Free energy of non-touching loops on the square lattice

Each edge of the infinite square lattice is empty (0) or carries a bond (1). A vertex has Boltzmann weight 1 with no bond; 2 with two bonds in line or two bonds at a right angle; and is otherwise forbidden. Bound κ = lim Z^(1/N), where Z sums these weights on a rectangle of N vertices, with the outgoing edges free. The free energy per vertex is −kT ln κ.

Bounds are rounded outwards (lower ones down, upper ones up), and the gaps between them come from the printed numbers.

Let λₙ and μₙ be the growth factors of Z per row on an open strip and on a cylinder, with rows of n vertices. Building Z column by column instead uses a matrix S that is symmetric, because the weights are mirror symmetric. Rayleigh's principle for S, with half of a strip as trial vector, gives κ^(n−m) ≥ λₙ/λₘ for even m < n, and tr Sⁿ gives κⁿ ≤ μₙ for even n (Calkin–Wilf).

Each growth factor is the top eigenvalue of a transfer matrix T, in which a row stands for the n edges that lead to the next. Rows equivalent under spatial symmetry form one class. Entry (i, j) sums the weights of all rows of class j that can follow one of class i. Rows that are forbidden, or that nothing can follow, are left out.

With no vertices a row is one free edge, so λ₀ = 2.
Strip of 1, on 0, 1: T = [3 4; 4 2], so λ₁ = (5 + √65)/2 ≈ 6.5311.
Strip of 2, on 00, 01, 11: T = [5 12 8; 6 10 4; 8 8 4] has the characteristic factor x³ − 19x² − 58x + 120, so λ₂ ≈ 21.444.
Cylinder of 2, joined both ways round, on 00, 01, 11: T = [5 0 8; 0 10 0; 8 0 4] has the characteristic factor x² − 9x − 44, so μ₂ = (9 + √257)/2 ≈ 12.516.
Strip of 3, on 000, 001, 010, 011, 101, 111: T = [9 20 8 24 12 16; 10 14 12 24 4 8; 8 24 2 8 16 8; 12 24 4 12 8 8; 12 8 16 16 4 0; 16 16 8 16 0 8] maps (34, 28, 25, 27, 22, 26) to (2394, 1976, 1770, 1888, 1552, 1832), so 1888/27 ≤ λ₃ ≤ 1770/25. Numerically, λ₃ ≈ 70.393.
Cylinder of 3, on 000, 001, 011, 111: T = [9 0 36 0; 0 26 0 8; 12 0 20 0; 0 24 0 8], so μ₃ = 36.
Strip of 4, on 0000, 0001, 0010, 0011, 0101, 0110, 0111, 1001, 1011, 1111: T = [17 36 24 40 32 20 48 20 48 32; 18 22 36 40 32 24 40 4 24 16; 12 36 22 28 28 8 24 24 40 16; 20 40 28 36 16 16 32 16 24 16; 16 32 28 16 36 8 16 8 24 0; 20 48 16 32 16 4 16 32 32 16; 24 40 24 32 16 8 24 16 16 16; 20 8 48 32 16 32 32 4 0 16; 24 24 40 24 24 16 16 0 24 0; 32 32 32 32 0 16 32 16 0 16] maps (48, 39, 36, 38, 28, 36, 34, 33, 30, 34) to (11040, 9054, 8260, 8800, 6456, 8320, 7896, 7580, 6952, 7888), so 8260/36 ≤ λ₄ ≤ 7896/34. Numerically, λ₄ ≈ 231.12.
Cylinder of 4, on 0000, 0001, 0011, 0101, 0111, 1111: T = [17 0 80 32 0 32; 0 58 0 0 64 0; 20 0 68 16 0 16; 16 0 32 36 0 0; 0 64 0 0 40 0; 32 0 64 0 0 16] has the characteristic factor x⁴ − 137x³ + 1480x² + 71920x − 481024, so μ₄ ≈ 119.94.

Each eigenvalue lies between a Rayleigh quotient and the largest ratio (Tv)ᵢ/vᵢ of a positive vector (Collatz–Wielandt), and what follows uses those enclosures unrounded, or the exact values. The table skips some odd n, takes the best m, and gives the least gap so far in ln κ over the estimated entropy, Δ ≈ 0.554 per vertex.
n | m | κ ≥ | κ ≤ | gap/Δ | time
1 | 0 | 3.2655 | – | – | <0.01 s
2 | 0 | 3.2744 | 3.5378 | 14% | <0.01 s
3 | 2 | 3.2826 | – | 14% | <0.01 s
4 | 2 | 3.2829 | 3.3094 | 1.5% | <0.01 s
5 | 4 | 3.2832 | – | 1.4% | <0.01 s
6 | 4 | 3.2832 | 3.2874 | 0.23% | <0.01 s
8 | 6 | 3.28325 | 3.28407 | 0.045% | <0.01 s
10 | 8 | 3.28325 | 3.28344 | 0.010% | 0.01 s
12 | 10 | 3.283254 | 3.283299 | 0.0025% | 0.04 s
14 | 12 | 3.283254 | 3.283266 | 0.00066% | 0.2 s
16 | 14 | 3.2832540 | 3.2832571 | 0.00017% | 0.8 s

Parity matters here: λ₂/λ₁ = 3.283320 exceeds κ.

Altogether 1.18883500 ≤ ln κ ≤ 1.18883595. With all weights raised to the powers 1 ∓ 0.002, μ₁₆ gives κ ≤ 3.2790902 and κ ≤ 3.2874299. As ln κ is convex in that power, chords to κ ≥ 3.2832540 bound its slope, the mean log weight per vertex: 0.6344 ≤ ⟨ln w⟩ ≤ 0.6356. So the entropy has 0.5532 ≤ ln κ − ⟨ln w⟩ ≤ 0.5545.